Local energies of the spin-1 XX chain with single-ion anisotropy

Each site n ∈ ℤ has a spin Sₙ of length 1 (ħ = 1), and

H = Σₙ [SˣₙSˣₙ₊₁ + SʸₙSʸₙ₊₁ − 0.25 (Sᶻₙ)²].

Bound the ground-state energy per site, e, by Barta's inequality with Jastrow functions.

Bounds are rounded outwards (lower ones down, upper ones and ⟨H⟩ up), but values after ≈ are rounded to the nearest. Gaps come from the printed bounds.

Turning S₁, S₃, … by π about z leaves no positive off-diagonal element. The ground state is then nonnegative, so for any ψ > 0, e is an average of the local energy Hψ/ψ per site over configurations, and at least its minimum. For spins of length s and z component m, put ψ = φ Π √binomial(2s, s + m). A step from m to m ± 1 then contributes s ∓ m in place of a square root. In patterns, +, 0 and − are m = 1, 0 and −1.

For φ = 1 the local energy is −0.25 on the repeated pattern +, −1 on 0, −1.125 on +0, −2.25 on +−, −19/12 on ++− and −1.6875 on +0+−, and a search of all patterns finds nothing lower than −2.25.

For φ = Πₙ u^((Sᶻₙ)²), lowering Sᶻₙ and raising Sᶻₙ₊₁ multiplies φ by u^(−2Sᶻₙ + 2Sᶻₙ₊₁ + 2) (with the values before the move).

pattern | local energy | at u = 5/4
+ | −0.25 | −0.2500
0 | −u² | −1.5625
+0 | −1.125 | −1.1250
+− | −0.25 − 2u⁻² | −1.5300
+000 | −0.5625 − 0.5u² | −1.3438

Each piece of the local energy depends on at most two consecutive spins, so a configuration is a path through overlapping words, and the lowest is a cycle. The table shows a few, including the lowest from a search of them all, the pattern 0, so e ≥ −1.5625. In units of 1/400, the pieces that depend on a word's last spin and on none later add up to −100 on ++, −400 on +0, −612 on +−, −500 on 0+, −625 on 00, −500 on 0−, −612 on −+, −400 on −0, −100 on −−. Each is at least −625.

For φ = Πₙ u^((Sᶻₙ)²) v^(SᶻₙSᶻₙ₊₁), lowering Sᶻₙ and raising Sᶻₙ₊₁ multiplies φ by u^(−2Sᶻₙ + 2Sᶻₙ₊₁ + 2) v^(−Sᶻₙ₋₁ + Sᶻₙ − Sᶻₙ₊₁ + Sᶻₙ₊₂ − 1).

pattern | local energy | at u = 16/15, v = 11/13
+ | −0.25 | −0.2500
0 | −u²v⁻¹ | −1.3446
+0 | −0.125 − v | −0.9712
+− | −0.25 − 2u⁻²v³ | −1.3149
+0− | −5/6 − (2/3)u⁻²v | −1.3291

With words of four spins, the search finds no cycle below the pattern 0, so e ≥ −3328/2475 ≈ −1.3446.

A matrix-product state of bond dimension 32 gives e ≤ −1.241. Each row below optimizes one factor for every product of z components of its type and of even degree. The factors printed above were simplified, so a row of the same type can do better. A gap is the distance to −1.241 as a fraction of that bound's depth below the infinite-temperature energy of −1/6.

products | factors | e ≥ | gap | some lowest patterns | ⟨H⟩ in ψ | time
one site | 1 | −1.545 | 28% | 0, +− | −1.105 | 0.01 s
pairs, distance ≤ 1 | 2 | −1.334 | 8.7% | 0, +−, +−0 | −1.186 | 0.01 s
pairs, distance ≤ 2 | 3 | −1.321 | 7.4% | 0, +−, +−0 | −1.194 | 0.02 s
pairs, distance ≤ 3 | 4 | −1.296 | 5.1% | 0, +−, ++−− | −1.216 | 0.06 s
pairs, distance ≤ 4 | 5 | −1.294 | 4.9% | 0, +−, ++−− | not computed | 0.5 s
degree ≤ 4, distance ≤ 2 | 8 | −1.297 | 5.2% | 0, +−, +0− | −1.184 | 0.04 s
degree ≤ 4, distance ≤ 3 | 17 | −1.275 | 3.2% | 0, +−, +0− | −1.209 | 0.2 s

So local energies and that state give −1.275 ≤ e ≤ −1.241. The lower bound comes from the optimized factors of the row “degree ≤ 4, distance ≤ 3”, by a separate certificate that is not printed. For comparison, locally translation-invariant density matrices on five spins give e ≥ −1.275 (0.3 s).